A one-dimensional mixture of two Bose gases and three Fermi gases with contact repulsion

Spinless particles fill an infinite line, with ħ = 1, total density 1 and pair potentials λc δ(x − x′). We bound the ground-state energy per particle, E, at λ = 0.02, 0.2, 1 and 2.

Species | Density | Mass | c with A | c with B | c with C | c with D | c with E
A (boson) | 0.1 | 1 | 3 | 2 | 2 | 0 | 0
B (boson) | 0.2 | 1 | 2 | 4 | 3 | 0 | 2
C (fermion) | 0.4 | 1 | 2 | 3 | – | 1 | 2
D (fermion) | 0.2 | 2 | 0 | 0 | 1 | – | 2
E (fermion) | 0.1 | 2 | 0 | 2 | 2 | 2 | –

Bounds on E and e(γ) are rounded outwards (lower ones down, upper ones up). Gaps come from the printed numbers.

A Lieb–Liniger gas of density n, inverse mass μ and coupling g has the energy density μn³e(γ)/2, with γ = g/(μn). Here e rises from γ at weak coupling to π²/3, and is enclosed from its integral equation, at the unrounded γ. The lowest state of any symmetry is bosonic, so this is a lower bound for any set of species that share μ and g. Split H into such pieces, where the μ's of those that hold a species add to at most its 1/mass, and the g's of those that hold a pair to at most its λc. The pieces' energies add to a lower bound. Like fermions never meet, so their coupling counts as ∞.

λ | Piece | n | μ | g | γ | e(γ) ≥ | Energy
0.02 | ABC | 0.7 | 0.017 | 0.04 | 3.36 | 1.442 | 0.00420
0.02 | BCE | 0.7 | 0.0087 | 0.02 | 3.28 | 1.423 | 0.00212
0.02 | CDE | 0.7 | 0.0076 | 0.02 | 3.76 | 1.533 | 0.00200
0.02 | BE | 0.3 | 0.08 | 0.02 | 0.833 | 0.5547 | 0.00060
0.02 | DE | 0.3 | 0.011 | 0.02 | 6.06 | 1.926 | 0.00029
0.02 | A | 0.1 | 0.983 | 0.02 | 0.203 | 0.1671 | 0.00008
0.02 | C | 0.4 | 0.9667 | ∞ | ∞ | 3.289 | 0.10174
0.02 | D | 0.2 | 0.4814 | ∞ | ∞ | 3.289 | 0.00633
0.02 | E | 0.1 | 0.3927 | ∞ | ∞ | 3.289 | 0.00065
So E ≥ 0.1180.
0.2 | ABC | 0.7 | 0.17 | 0.4 | 3.36 | 1.442 | 0.0420
0.2 | BCE | 0.7 | 0.081 | 0.2 | 3.53 | 1.481 | 0.0206
0.2 | CDE | 0.7 | 0.076 | 0.2 | 3.76 | 1.533 | 0.0200
0.2 | BE | 0.3 | 0.26 | 0.18 | 2.31 | 1.152 | 0.0040
0.2 | DE | 0.3 | 0.083 | 0.2 | 8.03 | 2.149 | 0.0024
0.2 | A | 0.1 | 0.83 | 0.2 | 2.41 | 1.184 | 0.0005
0.2 | B | 0.2 | 0.489 | 0.02 | 0.204 | 0.1679 | 0.0003
0.2 | C | 0.4 | 0.673 | ∞ | ∞ | 3.289 | 0.0708
0.2 | D | 0.2 | 0.341 | ∞ | ∞ | 3.289 | 0.0045
So E ≥ 0.165. Unused coupling: BE 0.02.
1 | ABC | 0.7 | 0.54 | 2 | 5.29 | 1.815 | 0.1681
1 | BCE | 0.7 | 0.24 | 1 | 5.95 | 1.912 | 0.0787
1 | CDE | 0.7 | 0.22 | 1 | 6.49 | 1.982 | 0.0748
1 | DE | 0.3 | 0.0398 | 1 | 83.8 | 3.138 | 0.0017
1 | A | 0.1 | 0.46 | 1 | 21.7 | 2.763 | 0.0006
1 | B | 0.2 | 0.22 | 1 | 22.7 | 2.783 | 0.0024
1 | D | 0.2 | 0.2402 | ∞ | ∞ | 3.289 | 0.0032
1 | E | 0.1 | 0.0002 | ∞ | ∞ | 3.289 | 3×10⁻⁷
So E ≥ 0.329. Unused coupling: BE 1.
2 | ABC | 0.7 | 0.54 | 4 | 10.6 | 2.350 | 0.2176
2 | BCE | 0.7 | 0.23 | 2 | 12.4 | 2.457 | 0.0969
2 | CDE | 0.7 | 0.221 | 2 | 12.9 | 2.482 | 0.0941
2 | DE | 0.3 | 0.044 | 2 | 152 | 3.204 | 0.0019
2 | A | 0.1 | 0.46 | 2 | 43.5 | 3.007 | 0.0007
2 | B | 0.2 | 0.23 | 2 | 43.5 | 3.007 | 0.0028
2 | C | 0.4 | 0.009 | ∞ | ∞ | 3.289 | 0.0009
2 | D | 0.2 | 0.235 | ∞ | ∞ | 3.289 | 0.0031
2 | E | 0.1 | 0.005 | ∞ | ∞ | 3.289 | 8×10⁻⁶
So E ≥ 0.418. Unused coupling: BE 2.

From above, a group of species shares one Lieb–Liniger wavefunction, with μ averaged over its particles and g over its pairs. Groups that overlap are independent, and add the mean field λc n n′ for each two of their species. Separate domains divide the line; n is then the density inside one, and its energy is weighted by its share.

λ | Group | Domain (share) | n | μ | g | γ | e(γ) ≤ | Energy
0.02 | AB | 1 (1) | 0.3 | 1 | 0.06 | 0.200 | 0.16463 | 0.002223
0.02 | C | 1 (1) | 0.4 | 1 | ∞ | ∞ | 3.2899 | 0.105277
0.02 | D | 1 (1) | 0.2 | 0.5 | ∞ | ∞ | 3.2899 | 0.006580
0.02 | E | 1 (1) | 0.1 | 0.5 | ∞ | ∞ | 3.2899 | 0.000822
Mean field adds 0.011200, so E ≤ 0.1262.
0.2 | AB | 1 (1) | 0.3 | 1 | 0.6 | 2.00 | 1.051 | 0.0142
0.2 | C | 1 (1) | 0.4 | 1 | ∞ | ∞ | 3.290 | 0.1053
0.2 | D | 1 (1) | 0.2 | 0.5 | ∞ | ∞ | 3.290 | 0.0066
0.2 | E | 1 (1) | 0.1 | 0.5 | ∞ | ∞ | 3.290 | 0.0008
Mean field adds 0.1120, so E ≤ 0.239.
1 | A | 1 (0.14) | 5/7 | 1 | 3 | 4.20 | 1.625 | 0.0415
1 | E | 1 (0.14) | 5/7 | 0.5 | ∞ | ∞ | 3.290 | 0.0420
1 | B | 2 (0.28) | 5/7 | 1 | 4 | 5.60 | 1.863 | 0.0951
1 | D | 2 (0.28) | 5/7 | 0.5 | ∞ | ∞ | 3.290 | 0.0839
1 | C | 3 (0.58) | 20/29 | 1 | ∞ | ∞ | 3.290 | 0.3130
So E ≤ 0.576.
2 | A | 1 (0.14) | 5/7 | 1 | 6 | 8.40 | 2.184 | 0.0557
2 | E | 1 (0.14) | 5/7 | 0.5 | ∞ | ∞ | 3.290 | 0.0420
2 | B | 2 (0.29) | 20/29 | 1 | 8 | 11.6 | 2.413 | 0.1148
2 | D | 2 (0.29) | 20/29 | 0.5 | ∞ | ∞ | 3.290 | 0.0782
2 | C | 3 (0.57) | 40/57 | 1 | ∞ | ∞ | 3.290 | 0.3240
So E ≤ 0.615.

Method | λ = 0.02 | λ = 0.2 | λ = 1 | λ = 2
E ≥, pieces of one species (0.04 s per λ) | 0.1141 | 0.119 | 0.125 | 0.126
E ≥, pieces of up to two species (0.1 s) | 0.1165 | 0.149 | 0.250 | 0.293
E ≥, pieces of up to three species (0.2 s) | 0.1180 | 0.165 | 0.329 | 0.418
E ≥, pieces of up to four species (0.2 s) | 0.1180 | 0.165 | 0.329 | 0.418
E ≥, pieces of up to five species (0.2 s) | 0.1180 | 0.165 | 0.329 | 0.418
E ≤, all independent | 0.1262 | 0.240 | 0.726 | 1.327
E ≤, one group | 1.3982 | 1.399 | 1.399 | 1.399
E ≤, all apart | 0.5362 | 0.760 | 1.052 | 1.171
E ≤, best grouping | 0.1262 | 0.239 | 0.576 | 0.615
best gap/upper bound | 6.5% | 31% | 43% | 32%